# What squares of pair operators can't prove: 6 electrons in 6 orbitals of carbon suboxide with its C4–O5 bond stretched to 1.35 Å

Carbon suboxide (C₃O₂, SMILES O=C=C=C=O, with its heavy atoms numbered from the left), with its C4–O5 bond stretched from 1.16 to 1.35 Å. It lies along z. Bond lengths in Å: C2–C3, C3–C4 1.27. We keep 6 electrons in 6 localized RHF/6-31G* orbitals, and freeze the other 28. Filled in the mean field: 1 = σ(C4–O5), 2 = πx(C2–C3–C4), 3 = πy(C2–C3–C4). Empty: 4 = σ*(C4–O5), 5 = πx*(C3–C4–O5), 6 = πy*(C3–C4–O5).

H = Σ h_pq E_pq + ½ Σ (pq|rs) (E_pq E_rs − δ_qr E_ps), where E_pq = a†_p↑ a_q↑ + a†_p↓ a_q↓. It is defined by these rounded integrals, in millihartree, with h_pq = h_qp and (pq|rs) = (qp|rs) = (rs|pq). Any others are zero.
h11 = −3027, h22 = −2370, h33 = −2370, h44 = −1862, h55 = −2171, h66 = −2171, h14 = −137, h25 = 65, h36 = 65
(11|11) = 818, (11|22) = 285, (11|33) = 285, (11|44) = 737, (11|55) = 491, (11|66) = 491, (22|22) = 461, (22|33) = 425, (22|44) = 287, (22|55) = 394, (22|66) = 371, (33|33) = 461, (33|44) = 287, (33|55) = 371, (33|66) = 394, (44|44) = 720, (44|55) = 490, (44|66) = 490, (55|55) = 509, (55|66) = 469, (66|66) = 509
(12|12) = 5, (13|13) = 5, (14|14) = 187, (15|15) = 28, (16|16) = 28, (23|23) = 18, (24|24) = 6, (25|25) = 87, (26|26) = 9, (34|34) = 6, (35|35) = 9, (36|36) = 87, (45|45) = 39, (46|46) = 39, (56|56) = 20
(11|14) = −58, (11|25) = −100, (11|36) = −100, (22|14) = 52, (22|25) = 48, (22|36) = 40, (33|14) = 52, (33|25) = 40, (33|36) = 48, (44|14) = −70, (44|25) = −97, (44|36) = −97, (55|14) = 54, (55|25) = −61, (55|36) = −51, (66|14) = 54, (66|25) = −51, (66|36) = −61
(12|15) = −11, (12|24) = 6, (12|45) = −13, (13|16) = −11, (13|34) = 6, (13|46) = −13, (14|25) = −24, (14|36) = −24, (15|24) = −11, (15|45) = 23, (16|34) = −11, (16|46) = 23, (23|26) = 4, (23|35) = 4, (23|56) = 11, (24|45) = −14, (25|36) = 70, (26|35) = 9, (26|56) = −5, (34|46) = −14, (35|56) = −5

Proved bounds are rounded outwards, and gaps and percentages come from the printed numbers. Means, estimates and other approximate numbers below are rounded one at a time, so a list of them can miss its exact total in the last digit, and one that shows as zero may just be small.

A lower bound L on the lowest energy E of 6 electrons is proved by writing H − L as a sum of squares |A|² = A†A, plus terms that vanish for 6 electrons. Suppose that each A is a linear combination of annihilators and products of two annihilators, or is the adjoint of one. These are the D and Q conditions on the two-electron density matrix. How high can L be? It can't exceed the mean of H under any linear rule for taking means that gives 1 the mean 1, those vanishing terms the mean 0, and each such square a nonnegative mean, even if no state has those means. The aim is to build such a rule by hand, with as low an energy as possible, and then to find a square of another type that rules it out.

## How pairs couple

The mean-field determinant Φ = |222000⟩ has the energy −2·3027 − 2·2370 − 2·2370 + 818 + 461 + 461 + 4·285 + 4·285 + 4·425 − 2·5 − 2·5 − 2·18 = −9870. Let P_pp = a_p↓ a_p↑ and P_pq = a_q↓ a_p↑ + a_p↓ a_q↑ remove singlet pairs, and let R_pq = (√2 a_q↑ a_p↑, a_q↓ a_p↑ + a_q↑ a_p↓, √2 a_q↓ a_p↓) remove a triplet pair. Write P12 for P_pq with p = 1 and q = 2, and so on. Each of these operators with p ≠ q is √2 times a normalized one.

H moves a normalized pair from the filled orbitals i, j to the empty orbitals a, b with the amplitude (ia|jb) + (ib|ja) for a singlet and (ia|jb) − (ib|ja) for a triplet, except that each doubly occupied orbital brings a factor 1/√2. Where that factor occurs once, we use 0.7, which keeps the numbers rational and just shrinks that excitation by 1%.

| singlet from | to 44 | to 45 | to 46 | to 55 | to 56 | to 66 |
| --- | --- | --- | --- | --- | --- | --- |
| 11 | 187 | 0 | 0 | 28 | 0 | 28 |
| 12 | 0 | −35 | 0 | 0 | 0 | 0 |
| 13 | 0 | 0 | −35 | 0 | 0 | 0 |
| 22 | 6 | 0 | 0 | 87 | 0 | 9 |
| 23 | 0 | 0 | 0 | 0 | 79 | 0 |
| 33 | 6 | 0 | 0 | 9 | 0 | 87 |

| triplet from | to 45 | to 46 | to 56 |
| --- | --- | --- | --- |
| 12 | −13 | 0 | 0 |
| 13 | 0 | −13 | 0 |
| 23 | 0 | 0 | 61 |

## A density matrix that no state has

In a real state, each excitation with the amplitude t has to be paid for with a probability t² of being excited. But pair operators can't tell whether several excitations share the same probability. Choose some filled orbitals and as many empty ones, and let Ω be Φ with all the electrons of the first moved into the second. Match the pairs in the first set one-to-one with those in the second, singlets with singlets and triplets with triplets, and let χ be the sum of those pair excitations of Φ, each with the sign that lowers the energy. Then take means with
ρ = (|Φ⟩⟨Φ| + t |χ⟩⟨Φ| + t |Φ⟩⟨χ| + t² |Ω⟩⟨Ω|)/(1 + t²).
With two or more orbitals in each set, this isn't a positive operator. But if A removes two electrons, with the vectors of coefficients x on the chosen filled pairs and y on the chosen empty ones, then |AΦ| ≥ |x|, |AΩ| ≥ |y| and |⟨Aχ|AΦ⟩| ≤ |x||y|. So the mean of |A|² is at least (|x| − t|y|)²/(1 + t²) ≥ 0. The same holds if A adds two, with x and y exchanged, and operators that add or remove one electron don't see χ at all. With v = −⟨χ|H|Φ⟩, which is the sum of the sizes of the matched amplitudes with each triplet counted three times, and Δ for the energy of Ω above Φ, the mean of H lies (2tv − t²Δ)/(1 + t²) below that in Φ. The best t makes this √(Δ²/4 + v²) − Δ/2. Of the choices that empty just one orbital, the table has only the main ones.

| emptied | filled | v for the best matching | Δ | lowering |
| --- | --- | --- | --- | --- |
| 1 | 4 | 187 | 2244 | 15.5 |
| 2 | 5 | 87 | 1026 | 7.3 |
| 3 | 6 | 87 | 1026 | 7.3 |
| 12 | 45 | 187 + 35 + 87 + 3·13 = 348 | 3238 | 37.0 |
| 12 | 46 | 187 + 9 = 196 | 3174 | 12.1 |
| 12 | 56 | 28 + 87 = 115 | 2629 | 5.0 |
| 13 | 45 | 187 + 9 = 196 | 3174 | 12.1 |
| 13 | 46 | 187 + 35 + 87 + 3·13 = 348 | 3238 | 37.0 |
| 13 | 56 | 28 + 87 = 115 | 2629 | 5.0 |
| 23 | 45 | 87 + 6 = 93 | 4161 | 2.1 |
| 23 | 46 | 6 + 87 = 93 | 4161 | 2.1 |
| 23 | 56 | 87 + 79 + 87 + 3·61 = 436 | 2620 | 70.7 |
| 123 | 456 | 187 + 35 + 35 + 87 + 79 + 87 + 3·13 + 3·13 + 3·61 = 771 | 4800 | 120.8 |

The best choice has Ω = |000222⟩ and
χ = (−P44†P11 + 0.5 P45†P12 + 0.5 P46†P13 − P55†P22 − 0.5 P56†P23 − P66†P33 + 0.5 R45†·R12 + 0.5 R46†·R13 − 0.5 R56†·R23) Φ.
The best t is the unrounded lowering divided by v, so take t = 0.16. The mean of H is then −9870 − 123.84/1.0256 ≤ −9990.7, and no proof from these squares can give a higher L.

For comparison, diagonalizing gives E ≈ −9916.3, and solving the semidefinite program shows that the best such proof gives L ≈ −10016.4 (both computed, not proved). So the true correlation energy is about 46.3, these squares allow 146.4, and ρ accounts for 74% of the difference.

## Looking for a square that it makes negative

The flaw in ρ is that one rare event, Ω, supports many excitations at once. An operator that undoes one electron's excitation can see that, because it meets every pair excitation that this electron is part of. So try squares of A + Σ c B, where A is E_ia, or the spin vector S_ia = ½ a_i† σ a_a with σ the Pauli matrices, and each B is an excitation E_bj or S_bj. Here i and j are among the orbitals that Ω empties, and a and b among those that it fills. Leaving out the factor 1/(1 + t²), the mean of |E_ia|² is 2t², from Ω, that of |E_bj|² is 2, from Φ, and that of E_ia†E_bj is t m, where m = ⟨χ|E_ai E_bj|Φ⟩. Different B have no cross terms. The best coefficients are therefore c = −t m/2, and leave (2 − Σ m²/2) t². For spin vectors, with m = ⟨χ|S_ai·S_bj|Φ⟩, each 2 becomes 1.5.

| A | m | lowest mean, divided by t² |
| --- | --- | --- |
| E14 | −2 with E41, 4 with E52, 4 with E63 | −16.00 |
| E25 | 4 with E41, −2 with E52, −4 with E63 | −16.00 |
| E36 | 4 with E41, −4 with E52, −2 with E63 | −16.00 |

The lowest mean is exactly zero for the other choices of A, which are E15, E16, E24, E26, E34, E35, S14, S15, S16, S24, S25, S26, S34, S35 and S36.

So ρ fails the G condition. Take the square |E14 + 0.16 E41 − 0.32 E52 − 0.32 E63|². Its values in Φ, between Φ and χ, and in Ω are 0.4608, −2.88 and 2, so its mean is
(0.4608 − 5.76 t + 2 t²)/(1 + t²) ≈ −0.40.
A square can't have a negative mean in any state, so no state, pure or mixed, has the one- and two-electron density matrices of ρ.

## What such squares add to the proof

A square can raise L only if it is negative under every rule that reaches L, and it stays useful in a tight proof only if it is nearly zero in the true ground state. These can pull apart, so beside each of the most negative ones, up to five in all, try the same operators with the coefficients that make it smallest in the ground state. The last column is the rise in the best L when that one square is allowed too (computed, not proved).

| operator to square | mean with ρ | mean in the ground state | rise in L |
| --- | --- | --- | --- |
| E14 + 0.16 E41 − 0.32 E52 − 0.32 E63 | −0.399 | 0.390 | 0.8 |
| E14 + 0.08 E41 − 0.01 E52 − 0.01 E63 | −0.012 | 0.000 | 11.9 |
| E25 − 0.32 E41 + 0.16 E52 + 0.32 E63 | −0.399 | 0.300 | 7.1 |
| E25 − 0.01 E41 + 0.08 E52 + 0.1 E63 | −0.105 | 0.006 | 9.2 |
| E36 − 0.32 E41 + 0.32 E52 + 0.16 E63 | −0.399 | 0.300 | 7.1 |
| E36 − 0.01 E41 + 0.1 E52 + 0.08 E63 | −0.105 | 0.006 | 9.2 |

## Result

It is proved that squares of pair operators alone can't give a bound above −9990.7 for this Hamiltonian, which is about 74 millihartree below the computed E. With all the squares in the last table they would give about −9982.5, and with every square of a one-electron operator (the full G condition) about −9919.3.

# The same method for 6 electrons in 6 orbitals of carbon suboxide with its C4–O5 bond stretched to 2.00 Å

Carbon suboxide (C₃O₂, SMILES O=C=C=C=O, with its heavy atoms numbered from the left), with its C4–O5 bond stretched from 1.16 to 2.00 Å. It lies along z. Bond lengths in Å: C2–C3, C3–C4 1.27. We keep 6 electrons in 6 localized RHF/6-31G* orbitals, and freeze the other 28. Filled in the mean field: 1 = σ(C4–O5), 2 = πx(C2–C3–C4), 3 = πy(C2–C3–C4). Empty: 4 = σ*(C4–O5), 5 = πx*(C3–C4), 6 = πy*(C3–C4).

H = Σ h_pq E_pq + ½ Σ (pq|rs) (E_pq E_rs − δ_qr E_ps), where E_pq = a†_p↑ a_q↑ + a†_p↓ a_q↓. It is defined by these rounded integrals, in millihartree, with h_pq = h_qp and (pq|rs) = (qp|rs) = (rs|pq). Any others are zero.
h11 = −2422, h22 = −2386, h33 = −2386, h44 = −1395, h55 = −2209, h66 = −2209, h14 = −294, h25 = 73, h36 = 73
(11|11) = 621, (11|22) = 307, (11|33) = 307, (11|44) = 430, (11|55) = 479, (11|66) = 479, (22|22) = 455, (22|33) = 420, (22|44) = 199, (22|55) = 416, (22|66) = 390, (33|33) = 455, (33|44) = 199, (33|55) = 390, (33|66) = 416, (44|44) = 739, (44|55) = 289, (44|66) = 289, (55|55) = 528, (55|66) = 483, (66|66) = 528
(12|12) = 13, (13|13) = 13, (14|14) = 94, (15|15) = 64, (16|16) = 64, (23|23) = 17, (24|24) = 2, (25|25) = 101, (26|26) = 10, (34|34) = 2, (35|35) = 10, (36|36) = 101, (45|45) = 11, (46|46) = 11, (56|56) = 23
(11|14) = 88, (11|25) = −111, (11|36) = −111, (22|14) = 54, (22|25) = 47, (22|36) = 39, (33|14) = 54, (33|25) = 39, (33|36) = 47, (44|14) = −118, (44|25) = −55, (44|36) = −55, (55|14) = 95, (55|25) = −64, (55|36) = −52, (66|14) = 95, (66|25) = −52, (66|36) = −64
(12|15) = −27, (12|24) = 5, (12|45) = −11, (13|16) = −27, (13|34) = 5, (13|46) = −11, (14|25) = −28, (14|36) = −28, (15|24) = −10, (15|45) = 26, (16|34) = −10, (16|46) = 26, (23|26) = 4, (23|35) = 4, (23|56) = 13, (24|45) = −4, (25|36) = 81, (26|35) = 10, (26|56) = −6, (34|46) = −4, (35|56) = −6

A lower bound L on the lowest energy E of 6 electrons is proved by writing H − L as a sum of squares |A|² = A†A, plus terms that vanish for 6 electrons. Suppose that each A is a linear combination of annihilators and products of two annihilators, or is the adjoint of one.

## How pairs couple

The mean-field determinant Φ = |222000⟩ has the energy −2·2422 − 2·2386 − 2·2386 + 621 + 455 + 455 + 4·307 + 4·307 + 4·420 − 2·13 − 2·13 − 2·17 = −8807.

| singlet from | to 44 | to 45 | to 46 | to 55 | to 56 | to 66 |
| --- | --- | --- | --- | --- | --- | --- |
| 11 | 94 | 0 | 0 | 64 | 0 | 64 |
| 12 | 0 | −38 | 0 | 0 | 0 | 0 |
| 13 | 0 | 0 | −38 | 0 | 0 | 0 |
| 22 | 2 | 0 | 0 | 101 | 0 | 10 |
| 23 | 0 | 0 | 0 | 0 | 91 | 0 |
| 33 | 2 | 0 | 0 | 10 | 0 | 101 |

| triplet from | to 45 | to 46 | to 56 |
| --- | --- | --- | --- |
| 12 | −18 | 0 | 0 |
| 13 | 0 | −18 | 0 |
| 23 | 0 | 0 | 71 |

## A density matrix that no state has

Of the choices that empty just one orbital, the table has only the main ones.

| emptied | filled | v for the best matching | Δ | lowering |
| --- | --- | --- | --- | --- |
| 1 | 4 | 94 | 1352 | 6.5 |
| 1 | 5 | 64 | 931 | 4.4 |
| 1 | 6 | 64 | 931 | 4.4 |
| 2 | 5 | 101 | 907 | 11.1 |
| 3 | 6 | 101 | 907 | 11.1 |
| 12 | 45 | 94 + 38 + 101 + 3·18 = 287 | 2015 | 40.1 |
| 12 | 46 | 94 + 10 = 104 | 1937 | 5.6 |
| 12 | 56 | 64 + 101 = 165 | 1598 | 16.9 |
| 13 | 45 | 94 + 10 = 104 | 1937 | 5.6 |
| 13 | 46 | 94 + 38 + 101 + 3·18 = 287 | 2015 | 40.1 |
| 13 | 56 | 64 + 101 = 165 | 1598 | 16.9 |
| 23 | 45 | 101 + 2 = 103 | 3097 | 3.4 |
| 23 | 46 | 2 + 101 = 103 | 3097 | 3.4 |
| 23 | 56 | 101 + 91 + 101 + 3·71 = 506 | 2266 | 107.9 |
| 123 | 456 | 94 + 38 + 38 + 101 + 91 + 101 + 3·18 + 3·18 + 3·71 = 784 | 3130 | 185.4 |

The best choice has Ω = |000222⟩ and
χ = (−P44†P11 + 0.5 P45†P12 + 0.5 P46†P13 − P55†P22 − 0.5 P56†P23 − P66†P33 + 0.5 R45†·R12 + 0.5 R46†·R13 − 0.5 R56†·R23) Φ.
The best t is the unrounded lowering divided by v, so take t = 0.24. The mean of H is then −8807 − 196.032/1.0576 ≤ −8992.3, and no proof from these squares can give a higher L.

For comparison, diagonalizing gives E ≈ −8868.0, and solving the semidefinite program shows that the best such proof gives L ≈ −9099.8 (both computed, not proved). So the true correlation energy is about 61.0, these squares allow 292.8, and ρ accounts for 54% of the difference.

## Looking for a square that it makes negative

| A | m | lowest mean, divided by t² |
| --- | --- | --- |
| E14 | −2 with E41, 4 with E52, 4 with E63 | −16.00 |
| E25 | 4 with E41, −2 with E52, −4 with E63 | −16.00 |
| E36 | 4 with E41, −4 with E52, −2 with E63 | −16.00 |

The lowest mean is exactly zero for the other choices of A, which are E15, E16, E24, E26, E34, E35, S14, S15, S16, S24, S25, S26, S34, S35 and S36.

So ρ fails the G condition. Take the square |E14 + 0.24 E41 − 0.48 E52 − 0.48 E63|². Its values in Φ, between Φ and χ, and in Ω are 1.0368, −4.32 and 2, so its mean is
(1.0368 − 8.64 t + 2 t²)/(1 + t²) ≈ −0.87.
A square can't have a negative mean in any state, so no state, pure or mixed, has the one- and two-electron density matrices of ρ.

## What such squares add to the proof

The last column is the rise in the best L when that one square is allowed too (computed, not proved).

| operator to square | mean with ρ | mean in the ground state | rise in L |
| --- | --- | --- | --- |
| E14 + 0.24 E41 − 0.48 E52 − 0.48 E63 | −0.871 | 0.855 | 38.5 |
| E14 + 0.08 E41 − 0.04 E52 − 0.04 E63 | −0.091 | 0.008 | 0.0 |
| E25 − 0.48 E41 + 0.24 E52 + 0.48 E63 | −0.871 | 0.704 | 44.9 |
| E25 − 0.04 E41 + 0.09 E52 + 0.12 E63 | −0.218 | 0.010 | 6.6 |
| E36 − 0.48 E41 + 0.48 E52 + 0.24 E63 | −0.871 | 0.704 | 44.9 |
| E36 − 0.04 E41 + 0.12 E52 + 0.09 E63 | −0.218 | 0.010 | 6.6 |

## Result

It is proved that squares of pair operators alone can't give a bound above −8992.3 for this Hamiltonian, which is about 124 millihartree below the computed E. With all the squares in the last table they would give about −9013.9, and with every square of a one-electron operator (the full G condition) about −8875.7.

# The same method for 6 electrons in 6 orbitals of carbon suboxide with its C4–O5 bond stretched to 3.00 Å

Carbon suboxide (C₃O₂, SMILES O=C=C=C=O, with its heavy atoms numbered from the left), with its C4–O5 bond stretched from 1.16 to 3.00 Å. It lies along z. Bond lengths in Å: C2–C3, C3–C4 1.27. We keep 6 electrons in 6 localized RHF/6-31G* orbitals, and freeze the other 28. Filled in the mean field: 1 = sp(C4), 2 = πx(C2–C3–C4), 3 = πy(C2–C3–C4). Empty: 4 = pz(O5), 5 = πx*(C3–C4), 6 = πy*(C3–C4).

H = Σ h_pq E_pq + ½ Σ (pq|rs) (E_pq E_rs − δ_qr E_ps), where E_pq = a†_p↑ a_q↑ + a†_p↓ a_q↓. It is defined by these rounded integrals, in millihartree, with h_pq = h_qp and (pq|rs) = (qp|rs) = (rs|pq). Any others are zero.
h11 = −2416, h22 = −2373, h33 = −2373, h44 = −902, h55 = −2208, h66 = −2208, h14 = 108, h25 = 71, h36 = 71
(11|11) = 648, (11|22) = 317, (11|33) = 317, (11|44) = 219, (11|55) = 504, (11|66) = 504, (22|22) = 452, (22|33) = 418, (22|44) = 132, (22|55) = 410, (22|66) = 385, (33|33) = 452, (33|44) = 132, (33|55) = 385, (33|66) = 410, (44|44) = 799, (44|55) = 170, (44|66) = 170, (55|55) = 532, (55|66) = 486, (66|66) = 532
(12|12) = 14, (13|13) = 14, (14|14) = 7, (15|15) = 74, (16|16) = 74, (23|23) = 17, (25|25) = 97, (26|26) = 9, (35|35) = 9, (36|36) = 97, (45|45) = 1, (46|46) = 1, (56|56) = 23
(11|14) = −41, (11|25) = −113, (11|36) = −113, (22|14) = −17, (22|25) = 48, (22|36) = 40, (33|14) = −17, (33|25) = 40, (33|36) = 48, (44|14) = 39, (44|25) = −24, (44|36) = −24, (55|14) = −33, (55|25) = −66, (55|36) = −54, (66|14) = −33, (66|25) = −54, (66|36) = −66
(12|15) = −29, (12|24) = −1, (12|45) = 3, (13|16) = −29, (13|34) = −1, (13|46) = 3, (14|25) = 9, (14|36) = 9, (15|24) = 2, (15|45) = −7, (16|34) = 2, (16|46) = −7, (23|26) = 4, (23|35) = 4, (23|56) = 12, (25|36) = 78, (26|35) = 9, (26|56) = −6, (35|56) = −6

A lower bound L on the lowest energy E of 6 electrons is proved by writing H − L as a sum of squares |A|² = A†A, plus terms that vanish for 6 electrons. Suppose that each A is a linear combination of annihilators and products of two annihilators, or is the adjoint of one.

## How pairs couple

The mean-field determinant Φ = |222000⟩ has the energy −2·2416 − 2·2373 − 2·2373 + 648 + 452 + 452 + 4·317 + 4·317 + 4·418 − 2·14 − 2·14 − 2·17 = −8654.

| singlet from | to 44 | to 45 | to 46 | to 55 | to 56 | to 66 |
| --- | --- | --- | --- | --- | --- | --- |
| 11 | 7 | 0 | 0 | 74 | 0 | 74 |
| 12 | 0 | 11 | 0 | 0 | 0 | 0 |
| 13 | 0 | 0 | 11 | 0 | 0 | 0 |
| 22 | 0 | 0 | 0 | 97 | 0 | 9 |
| 23 | 0 | 0 | 0 | 0 | 87 | 0 |
| 33 | 0 | 0 | 0 | 9 | 0 | 97 |

| triplet from | to 45 | to 46 | to 56 |
| --- | --- | --- | --- |
| 12 | 7 | 0 | 0 |
| 13 | 0 | 7 | 0 |
| 23 | 0 | 0 | 69 |

## A density matrix that no state has

Of the choices that empty just one orbital, the table has only the main ones.

| emptied | filled | v for the best matching | Δ | lowering |
| --- | --- | --- | --- | --- |
| 1 | 5 | 74 | 788 | 6.9 |
| 1 | 6 | 74 | 788 | 6.9 |
| 2 | 5 | 97 | 922 | 10.1 |
| 3 | 6 | 97 | 922 | 10.1 |
| 12 | 45 | 7 + 11 + 97 + 3·7 = 136 | 2199 | 8.4 |
| 12 | 46 | 74 | 2123 | 2.6 |
| 12 | 56 | 74 + 97 = 171 | 1458 | 19.8 |
| 13 | 45 | 74 | 2123 | 2.6 |
| 13 | 46 | 7 + 11 + 97 + 3·7 = 136 | 2199 | 8.4 |
| 13 | 56 | 74 + 97 = 171 | 1458 | 19.8 |
| 23 | 45 | 97 | 2989 | 3.1 |
| 23 | 46 | 97 | 2989 | 3.1 |
| 23 | 56 | 97 + 87 + 97 + 3·69 = 488 | 2336 | 97.8 |
| 123 | 456 | 7 + 11 + 11 + 97 + 87 + 97 + 3·7 + 3·7 + 3·69 = 559 | 3135 | 96.7 |

The best choice has Ω = |200022⟩ and
χ = (−P55†P22 − 0.5 P56†P23 − P66†P33 − 0.5 R56†·R23) Φ.
The best t is the unrounded lowering divided by v, so take t = 0.2. The mean of H is then −8654 − 101.76/1.04 ≤ −8751.8, and no proof from these squares can give a higher L.

For comparison, diagonalizing gives E ≈ −8705.0, and solving the semidefinite program shows that the best such proof gives L ≈ −8921.0 (both computed, not proved). So the true correlation energy is about 51.0, these squares allow 267.0, and ρ accounts for 22% of the difference.

## Looking for a square that it makes negative

| A | m | lowest mean, divided by t² |
| --- | --- | --- |
| E25 | −2 with E52, −4 with E63 | −8.00 |
| E36 | −4 with E52, −2 with E63 | −8.00 |

The lowest mean is exactly zero for the other choices of A, which are E26, E35, S25, S26, S35 and S36.

So ρ fails the G condition. Take the square |E25 + 0.2 E52 + 0.4 E63|². Its values in Φ, between Φ and χ, and in Ω are 0.4, −2 and 2, so its mean is
(0.4 − 4 t + 2 t²)/(1 + t²) ≈ −0.31.
A square can't have a negative mean in any state, so no state, pure or mixed, has the one- and two-electron density matrices of ρ.

## What such squares add to the proof

The last column is the rise in the best L when that one square is allowed too (computed, not proved).

| operator to square | mean with ρ | mean in the ground state | rise in L |
| --- | --- | --- | --- |
| E25 + 0.2 E52 + 0.4 E63 | −0.308 | 0.189 | 13.0 |
| E25 + 0.09 E52 + 0.12 E63 | −0.134 | 0.009 | 0.0 |
| E36 + 0.4 E52 + 0.2 E63 | −0.308 | 0.189 | 13.0 |
| E36 + 0.12 E52 + 0.09 E63 | −0.134 | 0.009 | 0.0 |

## Result

It is proved that squares of pair operators alone can't give a bound above −8751.8 for this Hamiltonian, which is about 47 millihartree below the computed E. With all the squares in the last table they would give about −8905.5, and with every square of a one-electron operator (the full G condition) about −8711.3.